Casimir inequalities for a spin-(1, 1, ½) Heisenberg strip with three sites, one square and one pentagon per cell

Each cell n ∈ ℤ has spins aₙ, bₙ and cₙ of lengths 1, 1 and ½ (ħ = 1), and

H = Σₙ [2 (aₙ·bₙ + aₙ·bₙ₊₁ + bₙ·cₙ₊₁ + cₙ·aₙ₊₂) + bₙ·aₙ₊₁].

Bound the ground-state energy per cell, e, in exact rationals by adding angular momenta.

Bounds are rounded outwards (lower ones down, upper ones up), but a fraction's decimal after ≈ is rounded to the nearest. The gap and percentages come from the printed bounds, and the one after “at most” is rounded up.

Averaged over n, let x = ⟨aₙ·bₙ⟩, y = ⟨aₙ·bₙ₊₁⟩, z = ⟨bₙ·aₙ₊₁⟩ and u = ⟨bₙ·cₙ₊₁ + cₙ·aₙ₊₂⟩/2, so that e = 2x + 2y + z + 4u. A block here is two groups of spins, with one coupling inside each and one between them. The pairs in a group of total length A add up to [A(A + 1) − Σs(s + 1)]/2, and groups of lengths A ≥ B have a scalar product in [−B(A + 1), AB]. A block's lowest level, averaged over its images under the lattice's symmetries, is a linear inequality on the means, and a linear program combines these.

Single bonds give x ≥ −2, y ≥ −2, z ≥ −2 and u ≥ −1, so e ≥ −4 − 4 − 2 − 4 = −14.

Blocks of three spins:
- a₁·(b₁ + b₂) ≥ −1×(2 + 1), so x + y ≥ −3 (the last optimum had −4).
- b₁·(a₁ + a₂) ≥ −1×(2 + 1), so x + z ≥ −3 (was −4).
- b₂·(a₁ + a₃) ≥ −1×(2 + 1), so y + z ≥ −3 (was −4).
- c₂·(b₁ + a₄) ≥ −½×(2 + 1), so u ≥ −3/4 (was −1).
Then e = (3/2)(x + y) + (1/2)(x + z) + (1/2)(y + z) + 4u ≥ −9/2 − 3/2 − 3/2 − 3 = −21/2 = −10.5. An optimal point is x = −3/2, y = −3/2, z = −3/2, u = −3/4.

Blocks of four spins:
- b₂·(a₁ + a₂ + a₃) ≥ −1×(3 + 1), so x + y + z ≥ −4 (was −9/2).
- b₂·(a₁ + a₂ + c₃) ≥ −1×(5/2 + 1), so x + y + u ≥ −7/2 (was −15/4).
Then e = (x + y + z) + (x + y + u) + 3u ≥ −4 − 7/2 − 9/4 = −39/4 = −9.75. An optimal point is x = −3/2, y = −5/4, z = −5/4, u = −3/4.

Blocks of five spins:
- b₂·(a₁ + a₂ + a₃ + c₃) ≥ −1×(7/2 + 1), so x + y + z + u ≥ −9/2 (was −19/4).
Then e = (x + y + z + u) + (x + y + u) + 2u ≥ −9/2 − 7/2 − 3/2 = −19/2 = −9.5. An optimal point is x = −1, y = −7/4, z = −1, u = −3/4. Such blocks of six gain nothing in x, y, z and u alone.

Bring in the uncoupled p = ⟨aₙ·aₙ₊₁ + bₙ·bₙ₊₁⟩/2, q = ⟨aₙ·aₙ₊₂ + bₙ·bₙ₊₂⟩/2 and r = ⟨bₙ·aₙ₊₃⟩, which must cancel in the end:
- With a₁ + a₂ + a₃ of length 0, 1, 2 or 3, 3 b₂·(a₁ + a₂ + a₃) + a₁·a₂ + a₁·a₃ + a₂·a₃ is at least 0 − 3 = −3, −6 − 2 = −8, −9 + 0 = −9 or −12 + 3 = −9, so 3x + 3y + 3z + 2p + q ≥ −9.
- With b₁ + a₂ of length 0, 1 or 2, −a₄·(b₁ + a₂) + b₁·a₂ is at least 0 − 2 = −2, −1 − 1 = −2 or −2 + 1 = −1, so z − q − r ≥ −2.
- With b₁ + a₄ of length 0, 1 or 2, 4 c₂·(b₁ + a₄) + b₁·a₄ is at least 0 − 2 = −2, −4 − 1 = −5 or −6 + 1 = −5, so 8u + r ≥ −5.
- With a₁ + a₃ of length 0, 1 or 2, −2 a₂·(a₁ + a₃) + a₁·a₃ is at least 0 − 2 = −2, −2 − 1 = −3 or −4 + 1 = −3, so −4p + q ≥ −3.
Then e = (2/9)(3x + 3y + 3z + 2p + q) + (4/3)(x + y + u) + (1/3)(z − q − r) + (1/3)(8u + r) + (1/9)(−4p + q) ≥ −2 − 14/3 − 2/3 − 5/3 − 1/3 = −28/3 ≈ −9.3333. An optimal point is x = −11/6, y = −1, z = −1, u = −2/3, p = 11/12, q = 2/3, r = 1/3.

All two-group blocks of up to six among nine consecutive spins (ordered a₁, b₁, c₁, a₂, …), with 16 unknowns, give e ≥ −8.9347 from 15 inequalities, a separate certificate that is not printed. The uncoupled p, q and r were picked with hindsight, by trying subsets of the means in this program's certificate.

From above, take products of blocks in which two groups at full length are coupled to their least total spin. The projection theorem gives the moments, and a bond between blocks has their product. Periods of 1, 2 and 3 cells were searched.
- Single spins, repeated every cell: point a₁, c₁ up and b₁ down. Then x = −1, y = −1, z = −1 and u = (−1/2 + 1/2)/2 = 0, so e ≤ −5.
- Pairs, repeated every two cells: couple b₂ with c₃ to total spin ½, pointing down, so that ⟨b₂·c₃⟩ = −1, ⟨bᶻ₂⟩ = −2/3 and ⟨cᶻ₃⟩ = 1/6; likewise a₄ with c₂, pointing up; point a₁ up and b₁ down. Then x = (−1 − 4/9)/2 = −13/18, y = −2/3, z = −2/3 and u = (2×1/6 − 2×1)/4 = −5/12, so e ≤ −46/9 ≈ −5.1111.
- Up to five spins, repeated every three cells: couple a₁ + a₂ + c₃ (spin 5/2) with b₂ to total spin 3/2, pointing up, so that, for example, ⟨a₁·b₂⟩ = −7/5, ⟨b₂·c₃⟩ = −7/10, ⟨aᶻ₁⟩ = 21/25, ⟨cᶻ₃⟩ = 21/50 and ⟨bᶻ₂⟩ = −3/5; couple c₁ + b₃ + b₄ (spin 5/2) with a₃ + c₅ (spin 3/2) to total spin 1, pointing down, so that, for example, ⟨c₁·c₅⟩ = −7/20, ⟨a₃·b₃⟩ = −7/5, ⟨c₁·a₃⟩ = −7/10, ⟨cᶻ₁⟩ = −7/20, ⟨bᶻ₃⟩ = −7/10, ⟨aᶻ₃⟩ = 1/2 and ⟨cᶻ₅⟩ = 1/4. Then x = (−147/250 − 2×7/5)/3 = −847/750, y = (−2×7/5 − 147/250)/3 = −847/750, z = (−2×147/250 − 3/10)/3 = −123/250 and u = (−3×7/10 + 49/200 + 21/100 + 441/1250)/6 = −6461/30000, so e ≤ −14677/2500 = −5.8708.

Numerically, weighted clusters of 9 spins certify e ≥ −8.929 (0.4 s for the best cluster tried), and a matrix-product state of bond dimension 32 certifies e ≤ −7.785 (2 s). The gap between the rational bounds −8.9347 (from all two-group blocks) and −14677/2500 is 3.06, about 39% of |e| ≈ 7.785. By the numerical bounds, the rational lower bound's own error is at most 38% of that gap.

The matrix-product state has x = −1.295, y = −1.129, z = −0.640, u = −0.574, p = 0.714, q = 0.219 and r = 0.380 (uncertified). Its excess over −28/3, which includes its own error, is the sum of each inequality's slack times its multiplier:

inequality | slack | multiplier | product
3x + 3y + 3z + 2p + q ≥ −9 | 1.455 | 2/9 | 0.323
x + y + u ≥ −7/2 | 0.502 | 4/3 | 0.669
z − q − r ≥ −2 | 0.761 | 1/3 | 0.254
8u + r ≥ −5 | 0.788 | 1/3 | 0.263
−4p + q ≥ −3 | 0.363 | 1/9 | 0.040

These products, from the rounded means, add up to 1.549.

With coupling J on the x, y and u bonds, e = Jx + Jy + z + 2Ju. Keep to coupled pairs. Other blocks then matter too:
- b₁·(a₂ + c₂) ≥ −1×(3/2 + 1), so z + u ≥ −5/2.

J | optimal x, y, z, u | e ≥
0 to 1/2 | −1, −1, −2, −1/2 | −2 − 3J
1/2 to 1 | −1, −1, −7/4, −3/4 | −7/4 − (7/2)J
1 to 4 | −1, −7/4, −1, −3/4 | −1 − (17/4)J